Lower bounds from smaller clusters, for a trion on a neutral donor with hole mass 50 and electron mass 1 in a plane

Five point charges move in a continuous plane, with H = Σ pᵢ²/2mᵢ + Σᵢ<ⱼ qᵢqⱼ/rᵢⱼ and ħ = 1. Particles 1 to 5 have charges +1, +1, −1, −1, −1 and masses ∞, 50, 1, 1, 1. E is the bottom of the spectrum. No exclusion principle is imposed, as if identical particles were bosons or all had different internal states. Labels such as 13 name groups of particles. Bound E by splitting H.

Bounds are rounded outwards (lower ones down, upper ones up). Gaps, and percentages of them, come from the printed numbers.

If H is split into pieces, E is at least the sum of their ground energies. An attraction −g/r with kinetic energy νk²/2, where the momentum k is conjugate to the separation, has the ground energy −2g²/ν. An isolated pair has ν = 1/mᵢ + 1/mⱼ:
attracting pairs | g | ν | energy alone
13, 14, 15 | 1 | 1 | −2
23, 24, 25 | 1 | 1.02 | −1.961

Drop the repulsions (12, 34, 35, 45) and divide each particle's kinetic energy equally among its attractions. Rounded down, the pairs get ν₁₃ = ν₁₄ = ν₁₅ = 0.5; ν₂₃ = ν₂₄ = ν₂₅ = 0.5066, so E ≥ −2[3 × 1/0.5 + 3 × 1/0.5066] ≥ −23.844. Tuning the shares was found to gain under 1%.

Any combination Σcₙpₙ with cⱼ − cᵢ = 1 (and c₁ = 0) is conjugate to the separation of i and j. A semidefinite program picks
k₁₃ = 0.069p₂ + p₃ + 0.032p₄ + 0.032p₅, ν₁₃ = 0.54
k₁₄ = 0.069p₂ + 0.032p₃ + p₄ + 0.032p₅, ν₁₄ = 0.54
k₁₅ = 0.069p₂ + 0.032p₃ + 0.032p₄ + p₅, ν₁₅ = 0.54
k₂₃ = −0.086p₂ + 0.914p₃ − 0.036p₄ − 0.036p₅, ν₂₃ = 0.546
k₂₄ = −0.086p₂ − 0.036p₃ + 0.914p₄ − 0.036p₅, ν₂₄ = 0.546
k₂₅ = −0.086p₂ − 0.036p₃ − 0.036p₄ + 0.914p₅, ν₂₅ = 0.546
To three decimals, Σνk² is 0.02p₂² + 0.999p₃² + 0.999p₄² + 0.999p₅², and twice the kinetic energy is 0.02p₂² + p₃² + p₄² + p₅². Unrounded, the latter minus the former is positive semidefinite. So E ≥ −2[3 × 1/0.54 + 3 × 1/0.546] ≥ −22.101.

A triple can also keep part of a repulsion. Each takes a positive part of the kinetic form, which fixes its three ν (rounded here, with their shares of the isolated values; the rest of each is spent in triples that lack that pair). Its energy is at least inf (hφ)/φ for its Hamiltonian h and any φ > 0 (Barta). Here log φ is a polynomial of 255 terms in compactified distances, and Bernstein expansions verify the infimum. With optimized shares:
134 (and likewise 135, 145): potential −0.39/r₁₃ − 0.39/r₁₄ + 0.5/r₃₄, with ν₁₃ = 0.2268 (23%), ν₁₄ = 0.2268 (23%), ν₃₄ = 0.4271 (21%). Its pair 13 alone would have −1.341, and the triple is above −1.3443.
234 (and likewise 235, 245): potential −0.39/r₂₃ − 0.39/r₂₄ + 0.5/r₃₄, with ν₂₃ = 0.2268 (22%), ν₂₄ = 0.2268 (22%), ν₃₄ = 0.2801 (14%). Its pair 23 alone would have −1.341, and the triple is above −1.3478.
123 (and likewise 124, 125): potential −0.22/r₁₃ − 0.22/r₂₃ + (1/3)/r₁₂, with ν₁₃ = 0.1782 (18%), ν₂₃ = 0.1780 (17%), ν₁₂ < 0.0001. Its pair 23 alone would have −0.5438, and the triple is above −0.5567.
So E ≥ −3 × 1.3443 − 3 × 1.3478 − 3 × 0.5567 ≥ −9.747.

From above, 300 correlated Gaussians give E ≤ −5.607, in ball arithmetic. Relative to that energy:
pieces | E ≥ | gap | seconds
pairs, equal shares | −23.844 | 325% | –
pairs, mixed momenta | −22.101 | 294% | 0.03
triples | −9.747 | 74% | 58
Thus −9.747 ≤ E ≤ −5.607, from the row for triples. Triples close 75% of the gap that pairs leave.

The rest is uncertified. The triples' own trial energies add up to −9.691, so up to about 1.4% of their gap comes from bounding them, and the rest from the splitting. In the Gaussian state the repulsion is 2.54 (12) and 5.22 (34, 35, 45), or 47% of the pairs' gap of 16.494. Each triple's mean in that state exceeds its bound. The last column is the loss, relative to |E|, of the best splitting without that triple and its copies.
triple | mean | excess, over all copies | loss without it
134 (×3) | −0.8317 | 1.5378 | 43%
234 (×3) | −0.8122 | 1.6068 | 43%
123 (×3) | −0.2253 | 0.9942 | 45%

The relaxations' optimal ⟨1/r⟩, beside the Gaussian state's:
pairs | coupling | pairs' optimum | triples' optimum | Gaussians
12 | +1 | dropped | 1.3 | 2.54
13, 14, 15 | −1 | 7.41 | 3.4 | 3.18
23, 24, 25 | −1 | 7.33 | 3.4 | 3.14
34, 35, 45 | +1 | dropped | under 0.02 | 1.74